Frustrating spins 1/2 on a doubly bridged pair of tetrahedra

All 8 sites have spin s = 1/2. H = Σ J Sᵢ·Sⱼ over 14 bonds:
J = 2 on 1–3, 2–3, 3–4, 5–6, 5–7, 5–8
J = 1 on 3–6, 4–5
J = x on 1–2, 1–4, 2–4, 6–7, 6–8, 7–8
As x rises from 0, bound the first point x* at which the ground state's total spin changes.

Bounds are rounded outwards (lower ones down, upper ones up), and the intercepts and slopes of the states' lines are rounded up. Percentages come from the printed bounds.

Write H = A + xB. For x ≤ 0, Lieb–Mattis applies to the sublattices {1,2,4,6,7,8} and {3,5}, of spins 6×1/2 = 3 and 2×1/2 = 1, so S = 2. Let E be the lowest energy with S = 2, and F that of the other 4 sectors. Certified diagonalization (<0.1 s) gives, at x = 0:
S | multiplets | energy ≥ | slope ⟨B⟩ ≤
0 | 14 | −4.620 | 1.478
1 | 28 | −4.953 | 1.341
2 | 20 | −5.332 | 1.486
3 | 7 | −1.233 | 1.472
4 | 1 | 3.499 | 1.501

Split B into solvable pieces, with S(…) summing spins:
  0.5 S(1,2,4)² ≥ 0.5×(1/2)×(3/2) = 0.375; likewise S(6,7,8)²
Subtract the squares' s(s+1) terms, 3×0.75 = 2.25. So B ≥ 2×0.375 − 2.25 = −1.5. By Weyl, F ≥ −4.953 − 1.5x while E's state at x = 0 gives E ≤ −5.331 + 1.486x, so x* ≥ 0.378/2.986 ≥ 0.126.

E and F are concave, so they lie above their chords and below their states' lines ⟨A⟩ + x⟨B⟩. The spin holds while one of E's lines is under F's chords, and has changed once one of F's lines is under E's chords. A coarse scan first finds the spin changed at x = 1, so start there.
x = 1: E ≥ −3.853 with line −5.322 + 1.47x, and F ≥ −4.733 (S = 0) with line −3.232 − 1.499x.
  −5.331 + 1.486x minus F's chord is −0.378 at 0 and 0.888 at 1, so x* ≥ 1×0.378/1.266 ≥ 0.29.
  −3.232 − 1.499x minus E's chord is 2.1 at 0 and −0.878 at 1, so x* ≤ 1×2.1/2.978 ≤ 0.71.
x = 0.5: E ≥ −4.591 with line −5.33 + 1.48x, and F ≥ −4.401 (S = 1) with line −4.758 + 0.717x.
  [0, 0.5] is safe: at worst, at 0.5, −4.590 < −4.401.
  −5.33 + 1.48x minus F's chord is −0.189 at 0.5 and 0.883 at 1, so x* ≥ 0.5 + 0.5×0.189/1.072 ≥ 0.58.
x = 0.75: E ≥ −4.221 with line −5.327 + 1.476x, and F ≥ −4.358 (S = 0) with line −3.232 − 1.499x.
  −5.33 + 1.48x minus F's chord is −0.189 at 0.5 and 0.138 at 0.75, so x* ≥ 0.5 + 0.25×0.189/0.327 ≥ 0.644.
  −3.232 − 1.499x minus E's chord is 0.6095 at 0.5 and −0.13525 at 0.75, so x* ≤ 0.5 + 0.25×0.6095/0.74475 ≤ 0.705.
x = 0.67: E ≥ −4.339 with line −5.328 + 1.477x, and F ≥ −4.307 (S = 1) with line −4.575 + 0.401x.
  [0.5, 0.67] is safe: at worst, at 0.67, −4.338 < −4.307.
  −5.328 + 1.477x minus F's chord is −0.03141 at 0.67 and 0.13775 at 0.75, so x* ≥ 0.67 + 0.08×0.03141/0.16916 ≥ 0.684.
  −4.575 + 0.401x minus E's chord is 0.03267 at 0.67 and −0.05325 at 0.75, so x* ≤ 0.67 + 0.08×0.03267/0.08592 ≤ 0.701.
x = 0.71: E ≥ −4.28 with line −5.3279 + 1.4762x, and F ≥ −4.2978 (S = 0) with line −3.3696 − 1.3071x.
  −5.3279 + 1.4762x minus F's chord is −0.031846 at 0.67 and 0.018002 at 0.71, so x* ≥ 0.67 + 0.04×0.031846/0.049848 ≥ 0.6955.
x = 0.698: E ≥ −4.2977 with line −5.3281 + 1.4764x, and F ≥ −4.2958 (S = 1) with line −4.5465 + 0.3593x.
  [0.67, 0.698] is safe: at worst, at 0.698, −4.297 < −4.296.
  −5.3281 + 1.4764x minus F's chord is −0.0017728 at 0.698 and 0.017944 at 0.71, so x* ≥ 0.698 + 0.012×0.0017728/0.0197168 ≥ 0.6990.
  −4.5465 + 0.3593x minus E's chord is 0.0019914 at 0.698 and −0.011397 at 0.71, so x* ≤ 0.698 + 0.012×0.0019914/0.0133884 ≤ 0.6998.

So 0.6990 ≤ x* ≤ 0.6998. The width is 0.11% of the lower end, and Weyl's bound reached 18% of that end. To first order in x, S = 1 would cross at (−4.953 + 5.332)/(1.486 − 1.341) ≈ 2.61. Classical spins start to cant near 0.667. Further diagonalization finds a ground state with S = 1 at x = 0.702; S = 0 at x = 1, 1.5, 2, 3, 5 and 10.